Freezing one spin at a time: a lower bound for a C₁₄H₁₄ dianion with one hexagon in the Hubbard model

The neutral parent is C₁₄H₁₄, with the SMILES [CH2]C(=CC=C)C(=C)c1ccccc1[CH2]. Its 14 carbons, numbered in that order, have one π orbital each, and the 14 bonds are 1–2–3–4–5, 6–7, 8–9–…–14, 2–6, 6–8 and 8–13. The Hamiltonian is H = −t Σ hᵢⱼ + U Σ nᵢ↑nᵢ↓, where hᵢⱼ = Σσ (c†ᵢσ cⱼσ + h.c.) hops along a bond. Here t = 1 and U = 4, so energies are in units of t.

We bound E₀, the lowest energy of this finite lattice model with 16 π electrons, from below using only 14×14 matrices.

Bounds are rounded outwards (lower ones down, upper ones up), unless marked “about”. Gaps and percentages come from the printed numbers.

The Hückel levels are ±2.3194, ±1.9159, ±1.4142, ±1.2491, ±1, ±0.6241 and 0 (twice), so 16 free electrons close a shell below a gap of 0.6241. Minimizing the one-body part and the interaction separately gives about −9.05. From above, the best determinant found, which breaks spin symmetry with |n↑ − n↓| up to 0.84, gives −0.110 and a matrix-product state of bond dimension 200 gives E₀ ≤ −2.115, a correlation energy of 2.005.

Every multiplet has a state with eight electrons of each spin. Write H = H↑ + H↓, where H↑ has the up spins' one-body terms and half of the interaction. The down electrons don't move in H↑ (a Falicov–Kimball model), so its minimum is found by freezing them on eight atoms, raising those by 2, and filling the lowest eight levels. H↓ has the same minimum. There are 3,003 patterns, and all were bounded in interval arithmetic in 0.3 s. These are the lowest eight and the highest two. A bond is cut if just one of its ends holds a frozen electron.

frozen on | equivalent patterns | bonds cut | moving electrons there | energy ≥
{2, 4, 6, 8, 9, 10, 11, 13} | 1 | 8 | 2.77 | −1.8103
{2, 4, 6, 7, 8, 9, 11, 13} | 1 | 9 | 2.81 | −1.8051
{2, 3, 4, 6, 8, 9, 11, 13} | 1 | 8 | 2.75 | −1.7868
{1, 2, 4, 6, 8, 9, 11, 13} | 1 | 9 | 2.78 | −1.7864
{2, 4, 6, 7, 9, 10, 11, 13} | 1 | 10 | 2.82 | −1.7851
{2, 4, 6, 8, 9, 11, 12, 13} | 1 | 8 | 2.79 | −1.7781
{1, 2, 4, 6, 9, 10, 11, 13} | 1 | 10 | 2.80 | −1.7643
{2, 4, 6, 7, 9, 11, 12, 13} | 1 | 10 | 2.83 | −1.7591
{1, 2, 4, 5, 6, 7, 13, 14} | 1 | 5 | 3.03 | −0.4907
{1, 3, 5, 7, 10, 11, 12, 14} | 1 | 8 | 3.12 | −0.4874

With {2, 4, 6, 8, 9, 10, 11, 13} frozen, the filled levels are −1.106, −1.009, −0.574, −0.349, −0.217, 0, 0.435 and 1.009, and the next is 1.833. Before rounding, the filled levels add up to the table's first energy, so E₀ ≥ 2×(−1.8103) = −3.6206. That closes 78% of the distance from −9.05 to the upper bound and leaves 75% of the correlation energy.

Nothing yet makes the frozen and the moving electrons share one density, as the two spins do at Sᶻ = 0 in any multiplet. Adding Σ wᵢ(nᵢ↑ − nᵢ↓) to H↑ and subtracting it from H↓ leaves H unchanged, and keeps the halves mirror images. A moving electron now pays wᵢ and a frozen one −wᵢ. The table gives densities per spin and atom for the pattern above, each rounded on its own, and tuned values of w, with w₁ = 0.

atom | frozen | moving | trial state | w
1 | 0 | 0.88 | 0.59 | 0
2 | 1 | 0.24 | 0.59 | −0.19
3 | 0 | 0.83 | 0.64 | −0.07
4 | 1 | 0.20 | 0.57 | −0.14
5 | 0 | 0.88 | 0.58 | −0.02
6 | 1 | 0.30 | 0.55 | −0.17
7 | 0 | 0.89 | 0.55 | −0.01
8 | 1 | 0.51 | 0.58 | −0.16
9 | 1 | 0.38 | 0.54 | −0.13
10 | 1 | 0.52 | 0.57 | −0.13
11 | 1 | 0.33 | 0.54 | −0.15
12 | 0 | 0.83 | 0.55 | −0.11
13 | 1 | 0.30 | 0.57 | −0.19
14 | 0 | 0.91 | 0.58 | 0.03

lowest patterns now | bonds cut | filled levels' sum ≥ | Σw over the pattern | energy ≥
{1, 3, 4, 6, 7, 9, 12, 14} | 10 | −1.9795 | −0.6 | −1.3795
{1, 2, 4, 6, 7, 9, 12, 14} | 9 | −2.0977 | −0.72 | −1.3777
{2, 3, 4, 6, 7, 9, 12, 14} | 8 | −2.1666 | −0.79 | −1.3766
{2, 4, 5, 8, 9, 10, 12, 14} | 10 | −2.2263 | −0.85 | −1.3763
{1, 3, 7, 8, 9, 10, 12, 13} | 8 | −2.1763 | −0.8 | −1.3763
{3, 4, 5, 6, 9, 12, 13, 14} | 8 | −2.1757 | −0.8 | −1.3757

So E₀ ≥ 2×(−1.3795) = −2.7590, and the gap shrinks by 57%, to 32% of the correlation energy. For other U and electron numbers N the same steps give:

U | N | a lowest pattern at w = 0 | bonds cut | E₀ ≥ | with tuned w | E₀ ≤ (determinant)
−4 | 16 | {1, 3, 5, 7, 8, 10, 12, 14} | 13 | −41.010 | −40.682 | −38.192
0.5 | 16 | {2, 4, 6, 7, 8, 9, 11, 13} | 9 | −15.045 | −14.810 | −14.720
2 | 16 | {2, 4, 6, 7, 8, 9, 11, 13} | 9 | −9.677 | −8.969 | −7.806
8 | 16 | {2, 3, 4, 6, 8, 9, 11, 13} | 8 | 6.349 | 7.216 | 10.497
16 | 16 | {2, 3, 4, 6, 8, 9, 11, 13} | 8 | 23.704 | 24.384 | 27.530
4 | 14 | {1, 3, 5, 6, 9, 11, 13} | 14 | −9.225 | −9.225 | −6.477
4 | 18 | {2, 4, 6, 8, 9, 10, 11, 12, 13} | 6 | 2.860 | 4.138 | 6.756